Periodic minorants for the fluxonium potential 0.125φ² − 2 cos φ − cos 2φ

A Josephson junction shunted by an inductor, at zero flux, has H = 4n² + V in units of its charging energy, with V = 0.125φ² − 2 cos φ − cos 2φ. Here n = −i d/dφ, and φ runs over the whole line. Bound the two lowest levels, E₀ and E₁.

Bounds, including those on π² and E₁ − E₀, are rounded outwards (lower ones down, upper ones up). Gaps come from the printed numbers.

Replacing the cosines by −3 leaves an oscillator of frequency √2, so E₀ ≥ −2.30 and E₁ ≥ −0.88. To do better, take a whole number M, put z = cos(φ/M), and keep the first J of the positive terms in φ² = M²[2(1 − z) + (1/3)(1 − z)² + (4/45)(1 − z)³ + …], for |φ| ≤ πM. Neumann cuts at ±πM only lower the levels, so in each parity the lesser of the inner level and the least V outside is a lower bound. With M = 3, V > 8.025 outside, as π² > 9.8, and J = 1 gives V ≥ −32z⁶ + 48z⁴ − 8z³ − 18z² + 3.75z + 3.25 inside. The inner problem's lowest even and odd states ψ have the sign of a factor G, so μₜ = ∫zᵗGψ dφ are moments of a positive measure (Handy and Bessis). Write (H − E)Gh(z) = GR, with primes for d/dz. Then ∫GRψ dφ = 0 is their recursion.
For E₀, with G = 1 and μ₀ = 1:
  R = ((4/9)z² − 4/9)h″ + (4/9)zh′ + (−32z⁶ + 48z⁴ − 8z³ − 18z² + 3.75z + 3.25 − E)h
  −32μₜ₊₆ + 48μₜ₊₄ − 8μₜ₊₃ − 18μₜ₊₂ + 3.75μₜ₊₁ + [(1/36)(16t² + 117) − E]μₜ − (4/9)t(t − 1)μₜ₋₂ = 0
  μ₆ = (13 − 4E + 15μ₁ − 72μ₂ − 32μ₃ + 192μ₄)/128
  μ₇ = (133μ₁ − 36Eμ₁ + 135μ₂ − 648μ₃ − 288μ₄ + 1728μ₅)/1152
  μ₈ = (287 − 108E + 405μ₁ − 1582μ₂ − 72Eμ₂ − 594μ₃ + 3888μ₄ − 576μ₅)/2304
At E = −0.8,
  h = z⁶ − z⁴ + z² − 0.7z + 0.364
  h′ = 6z⁵ − 4z³ + 2z − 0.7
  h″ = 30z⁴ − 12z² + 2
  R = −32z¹² + 80z¹⁰ − 8z⁹ − 98z⁸ + 34.15z⁷ + 74.402z⁶ − 45.35z⁵ − (87401/4500)z⁴ + 13.438z³ + (17857/9000)z² − (1603/900)z + 26339/45000
R is positive for −1 < z < 1. As h > 0 too, the local energy E + R/h exceeds E, and E₀ > −0.8 (Barta).
For E₁, with G = sin(φ/6) and μ₀ = 1:
  R = ((4/9)z² − 4/9)h″ + ((8/9)z + 4/9)h′ + (−32z⁶ + 48z⁴ − 8z³ − 18z² + 3.75z + 121/36 − E)h
  −32μₜ₊₆ + 48μₜ₊₄ − 8μₜ₊₃ − 18μₜ₊₂ + 3.75μₜ₊₁ + [(1/36)(16t² + 16t + 121) − E]μₜ + (4/9)tμₜ₋₁ − (4/9)t(t − 1)μₜ₋₂ = 0
  μ₆ = (121 − 36E + 135μ₁ − 648μ₂ − 288μ₃ + 1728μ₄)/1152
  μ₇ = (16 + 153μ₁ − 36Eμ₁ + 135μ₂ − 648μ₃ − 288μ₄ + 1728μ₅)/1152
  μ₈ = (299 − 108E + 469μ₁ − 1510μ₂ − 72Eμ₂ − 594μ₃ + 3888μ₄ − 576μ₅)/2304
At E = 1.8,
  h = z⁶ − z⁴ + 0.6z³ + 0.4z² − 0.1z + 0.37
  h′ = 6z⁵ − 4z³ + 1.8z² + 0.8z − 0.1
  h″ = 30z⁴ − 12z² + 3.6z + 0.8
  R = −32z¹² + 80z¹⁰ − 27.2z⁹ − 78.8z⁸ + 43.75z⁷ + (36709/900)z⁶ − (1193/60)z⁵ − (763/75)z⁴ + (2429/900)z³ + (1421/1800)z² − (367/3600)z + 3197/18000
R is positive for −1 < z < 1. Also h > 0, so E₁ > 1.8.

The table has the best bounds found for other M and J too, each with an exactly checked h. Diagonalization guides the choice of M, E and the highest moment, and the times leave out the lower orders run first. The gap is from E₀'s lower bound to its best upper bound, which is given below, relative to E₁ − E₀ ≈ 3.21.

M | J | highest moment in either parity | E₀ ≥ | E₁ ≥ | gap | seconds
3 | 1 | 24 | −0.2790 | 2.48 | 0.0019 | 0.5
3 | 2 | 32 | −0.27364 | 2.82 | 2.4×10⁻⁴ | 1
4 | 1 | 32 | −0.2763 | 2.74 | 0.0011 | 1
4 | 3 | 40 | −0.272920 | 2.9258 | 1.1×10⁻⁵ | 2
5 | 4 | 48 | −0.2728856 | 2.93393 | 5.2×10⁻⁷ | 5
6 | 8 | 56 | −0.27288410 | 2.9345514 | 5.3×10⁻⁸ | 9

For M = 4 and J = 3 the potential is (−5760z⁸ + 11520z⁶ − 7920z⁴ − 8z³ + 2214z² − 264z + 83)/45. Moments up to z⁸, z¹², z¹⁶, z²⁰, z²⁴, z³² and z⁴⁰ give E₀ ≥ −3.1, −1.5, −0.55, −0.315, −0.2775, −0.272946 and −0.272920.

From above, a Gaussian of variance v, and φ times it, have the energies
  1/v + 0.125v − 2 exp(−0.5v) − exp(−2v)
  3/v + 0.375v − 2(1 − v) exp(−0.5v) − (1 − 4v) exp(−2v)

oscillator states of each parity | v | E₀ ≤ | E₁ ≤
1 | 0.8 | −0.192 | 4.23
4 | 0.8 | −0.2703 | 3.15
12 | 0.8 | −0.27288360 | 2.93510
45 | 1 | −0.27288393 | 2.9345527

So the best bounds put the transition energy E₁ − E₀ in [3.20743533, 3.20743680].